Stability against breakup of a biexciton with hole masses 2 and 1 and electron masses 2 and 1.5 in a plane

Four point charges move in a continuous plane, with H = Σ pᵢ²/2mᵢ + Σᵢ<ⱼ qᵢqⱼ/rᵢⱼ and ħ = 1. Particles 1 to 4 have charges +1, −1, −1, +1 and masses 2, 2, 1.5, 1. E is the bottom of the spectrum, at zero total momentum. Labels such as 12 name groups of particles. Is there a bound state, and by how much?

All bounds are rounded outwards (lower ones down, upper ones up), with T and the required −V rounded up. Percentages come from the printed numbers and, except the first trial function's, are rounded down.

By the HVZ theorem the continuum starts at the lowest breakup into two fragments. A trial energy proves binding only against lower bounds on those. A fragment with no attraction counts as 0, and a pair with attraction −g/r and ν = 1/mᵢ + 1/mⱼ has −2g²/ν. Triples are bounded below by a verified local energy (Barta) or by their pairs. Upper bounds come from Gaussians or from their own breakups. Rounded outwards:
12: g = 1, ν = 1, energy −2
13: g = 1, ν = 7/6, energy [−1.7143, −1.7142]
24: g = 1, ν = 1.5, energy [−1.3334, −1.3333]
34: g = 1, ν = 5/3, energy −1.2
123: [−2.1217, −2.1061], at least 5.3% below its pair 12
124: [−2.0249, −2.0160], at least 0.80% below its pair 12
134: [−1.7476, −1.7376], at least 1.3% below its pair 13
234: [−1.4554, −1.4442], at least 8.3% below its pair 24

The breakups are:
fragments | their charges | energy
12 + 34 | 0, 0 | −3.2
13 + 24 | 0, 0 | [−3.0477, −3.0475]
123 + 4 | −1, +1 | [−2.1217, −2.1061]
124 + 3 | +1, −1 | [−2.0249, −2.0160]
134 + 2 | +1, −1 | [−1.7476, −1.7376]
234 + 1 | −1, +1 | [−1.4554, −1.4442]
14 + 23 | +2, −2 | 0
The lowest is 12 + 34.

A first trial function is exp(−Σ aᵢⱼrᵢⱼ²), with a₁₂ = 1.6, a₁₃ = 0.0078, a₂₄ = 0.0047, a₃₄ = 0.56 and the rest zero. Its kinetic energy is Σaν ≈ (1.6 × 1 + 0.0078 × 7/6 + 0.0047 × 1.5 + 0.56 × 5/3) ≈ 2.55. Each ⟨1/r⟩ is √(2π/Ω), where Ω is the pair's resistance in a network of conductances aᵢⱼ: Ω₁₂ = 0.6239, Ω₁₃ = 80.34, Ω₁₄ = 80.78, Ω₂₃ = 80.50, Ω₂₄ = 80.93, Ω₃₄ = 1.776. The potential energy is −3.173 − 0.2797 + 0.2789 + 0.2794 − 0.2786 − 1.881 ≈ −5.05. The total, about −2.50, is 22% short of −3.2000.

Sums of such Gaussians, with every aᵢⱼ locally optimized as a random search adds terms, under a growing cap on their widths, give in ball arithmetic the upper bounds U. Margins are relative, and rounded down.
Gaussians | U | margin below −3.2000 | seconds
1 | −2.50 | −21.9% | 0.08
3 | −3.02 | −5.63% | 0.3
8 | −3.19 | −0.313% | 0.6
20 | −3.3814 | 5.66% | 1.3
60 | −3.4277 | 7.11% | 3.3
200 | −3.4331 | 7.28% | 13

U first passes −3.2000 with 20 Gaussians. The system is bound, by at least 0.233. A separate splitting of H into triples gives E ≥ −4.052, so the binding energy is at most 0.852.

In the last trial state (⟨1/r⟩ is rounded so as to raise the energy, and ⟨r⟩ is uncertified):
pairs | qᵢqⱼ | ⟨1/r⟩ | ⟨r⟩ | ⟨r⟩ of the pair alone
12 | −1 | 3.1500 | 0.697 | 0.500
13 | −1 | 2.3575 | 0.932 | 0.583
14 | +1 | 1.2971 | 1.22 | –
23 | +1 | 1.3428 | 1.16 | –
24 | −1 | 1.9523 | 1.05 | 0.750
34 | −1 | 2.0460 | 0.965 | 0.833
Its potential energy is thus V ≤ −6.8659, and its kinetic energy is found to be T ≤ 1.9273/m₁ + 1.6913/m₂ + 1.1480/m₃ + 0.85854/m₄. For other masses the same state, best dilated, gives E ≤ −V²/(4T). That proves binding if it's below each breakup whose fragments don't have opposite charges, since a 1/r tail binds any that do. For example:
change | T | E ≤ | those breakups ≥ | verdict
m₁ × 0.8 | 3.6741 | −3.207 | −2.978 (12 + 34) | bound
m₁ × 1.25 | 3.2405 | −3.636 | −3.423 (12 + 34) | bound
m₂ × 0.8 | 3.6446 | −3.233 | −2.978 (12 + 34) | bound
m₂ × 1.25 | 3.2641 | −3.610 | −3.423 (12 + 34) | bound
m₃ × 0.8 | 3.6246 | −3.251 | −3.091 (12 + 34) | bound
m₃ × 1.25 | 3.2802 | −3.592 | −3.305 (12 + 34) | bound
m₄ × 0.8 | 3.6479 | −3.230 | −3.044 (12 + 34) | bound
m₄ × 1.25 | 3.2615 | −3.613 | −3.364 (12 + 34) | bound
At the original masses it's enough that −V ≥ 6.6291 > √(4 × 3.4332 × 3.2000). The repulsions add up to at most 2.640 and can only raise thresholds, so they could all be 8.9% stronger.